A rank-one comparison for the transverse-field Ising model on a graph of six sites and ten bonds

Each site has a spin ½ with Pauli matrices X, Y, Z, and a string is a product of these. Enclose the lowest eigenvalue E₀ of
  (a) H = 2Z₁Z₂ + 2Z₁Z₃ + Z₂Z₃ + 2Z₂Z₄ + Z₃Z₄ + 2Z₃Z₅ + 2Z₃Z₆ + Z₄Z₅ + Z₄Z₆ + 2Z₅Z₆ − 3X₁ − 3X₂ − 3X₃ − 2X₄ − 3X₅ − 3X₆
  (b) H = −2Z₁Z₂ − Z₁Z₃ − Z₂Z₃ − 2Z₂Z₄ − Z₃Z₄ − Z₃Z₅ − Z₃Z₆ − Z₄Z₅ − 2Z₄Z₆ − 2Z₅Z₆ − 2X₁ − 3X₂ − 2X₃ − 2X₄ − 2X₅ − 2X₆
  (c) H = Z₁Z₂ + Z₁Z₃ + Z₂Z₃ + Z₂Z₄ + Z₃Z₄ + Z₃Z₅ + Z₃Z₆ + Z₄Z₅ + Z₄Z₆ + Z₅Z₆ − 3X₁ − 3X₂ − 3X₃ − 3X₄ − 3X₅ − 3X₆

Bounds, including intermediate ones, are rounded outwards (lower ones down, upper ones up). Percentages come from the rounded numbers as printed.

(a) Write H = T + V, with T the field. Flipping all spins changes neither. In the Z basis and in binary order from all up, with the first spin kept up, V = 16, 6, 6, 4, 6, 0, 0, 2, 0, −2, −2, 4, −6, −4, −4, 6, 6, −4, −4, −6, 4, −2, −2, 0, −6, −8, −8, −2, −4, −2, −2, 8. Adding the two minima gives E₀ ≥ −17 − 8 = −25.

By Perron–Frobenius the ground state is even under that flip, and an even excitation of T's ground state φ reverses at least two X's. In the even sector, T's lowest level is −17 and its next is Δ = 2(2 + 3) = 10 higher, so there T ≥ −7 − 10|φ⟩⟨φ|. With D = V + 12.2, this gives H + 19.2 ≥ D − Δ|φ⟩⟨φ|. As D is positive, the right side is nonnegative just when ⟨φ|D⁻¹|φ⟩ ≤ 1/Δ, and φ weights all configurations equally. Counting equal values of V together, 32⟨φ|D⁻¹|φ⟩ is
  2/4.2 + 3/6.2 + 5/8.2 + 7/10.2 + 4/12.2 + 1/14.2 + 3/16.2 + 5/18.2 + 1/20.2 + 1/28.2 ≤ 3.1993 ≤ 32/10,
which proves E₀ ≥ −19.2.

For an upper bound, take these blocks side by side (unnormalized, with Z = 1 on ↑):
  3|↑↑↑⟩ + 4|↑↑↓⟩ + 6|↑↓↑⟩ + 4|↑↓↓⟩ + 4|↓↑↑⟩ + 6|↓↑↓⟩ + 4|↓↓↑⟩ + 3|↓↓↓⟩ on sites 1, 2 and 4, with ⟨X₁⟩ = ⟨X₄⟩ = 72/77, ⟨Z₁⟩ = ⟨Z₂⟩ = ⟨Z₄⟩ = 0, ⟨X₂⟩ = 68/77, ⟨Z₁Z₂⟩ = ⟨Z₂Z₄⟩ = −27/77
  |↑↑↑⟩ + 2|↑↑↓⟩ + 2|↑↓↑⟩ + 2|↑↓↓⟩ + 2|↓↑↑⟩ + 2|↓↑↓⟩ + 2|↓↓↑⟩ + |↓↓↓⟩ on sites 3, 5 and 6, with ⟨X₃⟩ = ⟨X₅⟩ = ⟨X₆⟩ = 12/13, ⟨Z₃⟩ = ⟨Z₅⟩ = ⟨Z₆⟩ = 0, ⟨Z₃Z₅⟩ = ⟨Z₃Z₆⟩ = ⟨Z₅Z₆⟩ = −3/13
A term's mean is the product of its parts' means in the blocks. This gives ⟨H⟩ = 2·(−27/77) + 2·(−27/77) + 2·(−3/13) + 2·(−3/13) + 2·(−3/13) − 3·(72/77) − 3·(68/77) − 3·(12/13) − 2·(72/77) − 3·(12/13) − 3·(12/13) = −2634/143 ≤ −18.4195.

Hence −19.2 ≤ E₀ ≤ −18.4195, a gap of 55% of the trial energy's depth below the lowest level of the field alone (at −17). Numerically (uncertified) E₀ ≈ −18.8708, so the upper bound has 58% of the slack.

(b) Now V = −14, −4, −6, −4, −2, 0, 2, −4, −4, 2, 0, −2, 4, 2, 4, −6, −4, 6, 4, 6, 0, 2, 4, −2, 2, 8, 6, 4, 2, 0, 2, −8. Adding the two minima gives E₀ ≥ −13 − 14 = −27.

In the even sector, T's lowest level is −13 and its next is Δ = 2(2 + 2) = 8 higher, so there T ≥ −5 − 8|φ⟩⟨φ|. With D = V + 14.58, this gives H + 19.58 ≥ D − Δ|φ⟩⟨φ|. Then 32⟨φ|D⁻¹|φ⟩ is
  1/0.58 + 1/6.58 + 2/8.58 + 5/10.58 + 3/12.58 + 4/14.58 + 7/16.58 + 5/18.58 + 3/20.58 + 1/22.58 ≤ 3.9760 ≤ 32/8,
which proves E₀ ≥ −19.58.

For an upper bound, take these blocks side by side:
  |↑⟩ + 3|↓⟩ on site 1, with ⟨X₁⟩ = 3/5, ⟨Z₁⟩ = −4/5
  |↑⟩ + 3|↓⟩ on site 2, with ⟨X₂⟩ = 3/5, ⟨Z₂⟩ = −4/5
  |↑⟩ + 4|↓⟩ on site 3, with ⟨X₃⟩ = 8/17, ⟨Z₃⟩ = −15/17
  |↑⟩ + 5|↓⟩ on site 4, with ⟨X₄⟩ = 5/13, ⟨Z₄⟩ = −12/13
  |↑⟩ + 4|↓⟩ on site 5, with ⟨X₅⟩ = 8/17, ⟨Z₅⟩ = −15/17
  |↑⟩ + 5|↓⟩ on site 6, with ⟨X₆⟩ = 5/13, ⟨Z₆⟩ = −12/13
This gives ⟨H⟩ = −2·(−4/5)·(−4/5) − (−4/5)·(−15/17) − (−4/5)·(−15/17) − 2·(−4/5)·(−12/13) − (−15/17)·(−12/13) − (−15/17)·(−15/17) − (−15/17)·(−12/13) − (−12/13)·(−15/17) − 2·(−12/13)·(−12/13) − 2·(−15/17)·(−12/13) − 2·(3/5) − 3·(3/5) − 2·(8/17) − 2·(5/13) − 2·(8/17) − 2·(5/13) ≤ −17.1445.

Hence −19.58 ≤ E₀ ≤ −17.1445, a gap of 59% of the trial energy's depth below the lowest level of the field alone (at −13). Numerically E₀ ≈ −17.4286, so the lower bound has 88% of the slack.

(c) Now V = 10, 4, 4, 2, 2, 0, 0, 2, 0, −2, −2, 0, −4, −2, −2, 4, 4, −2, −2, −4, 0, −2, −2, 0, −2, −4, −4, −2, −2, 0, 0, 6. Adding the two minima gives E₀ ≥ −18 − 4 = −22.

In the even sector, T's lowest level is −18 and its next is Δ = 2(3 + 3) = 12 higher, so there T ≥ −6 − 12|φ⟩⟨φ|. With D = V + 12.67, this gives H + 18.67 ≥ D − Δ|φ⟩⟨φ|. Then 32⟨φ|D⁻¹|φ⟩ is
  4/8.67 + 11/10.67 + 8/12.67 + 3/14.67 + 4/16.67 + 1/18.67 + 1/22.67 ≤ 2.6659 ≤ 32/12,
which proves E₀ ≥ −18.67.

For an upper bound, take these blocks side by side:
  3|↑↑↑⟩ + 4|↑↑↓⟩ + 4|↑↓↑⟩ + 4|↑↓↓⟩ + 4|↓↑↑⟩ + 4|↓↑↓⟩ + 4|↓↓↑⟩ + 3|↓↓↓⟩ on sites 1, 2 and 3, with ⟨X₁⟩ = ⟨X₂⟩ = ⟨X₃⟩ = 56/57, ⟨Z₂⟩ = ⟨Z₃⟩ = 0, ⟨Z₁Z₂⟩ = ⟨Z₁Z₃⟩ = ⟨Z₂Z₃⟩ = −7/57
  3|↑↑↑⟩ + 4|↑↑↓⟩ + 4|↑↓↑⟩ + 4|↑↓↓⟩ + 4|↓↑↑⟩ + 4|↓↑↓⟩ + 4|↓↓↑⟩ + 3|↓↓↓⟩ on sites 4, 5 and 6, with ⟨X₄⟩ = ⟨X₅⟩ = ⟨X₆⟩ = 56/57, ⟨Z₄⟩ = ⟨Z₅⟩ = ⟨Z₆⟩ = 0, ⟨Z₄Z₅⟩ = ⟨Z₄Z₆⟩ = ⟨Z₅Z₆⟩ = −7/57
This gives ⟨H⟩ = −7/57 − 7/57 − 7/57 − 7/57 − 7/57 − 7/57 − 3·(56/57) − 3·(56/57) − 3·(56/57) − 3·(56/57) − 3·(56/57) − 3·(56/57) = −350/19 ≤ −18.4210.

Hence −18.67 ≤ E₀ ≤ −18.4210, a gap of 59% of the trial energy's depth below the lowest level of the field alone (at −18). Numerically E₀ ≈ −18.6522, so the upper bound has 93% of the slack.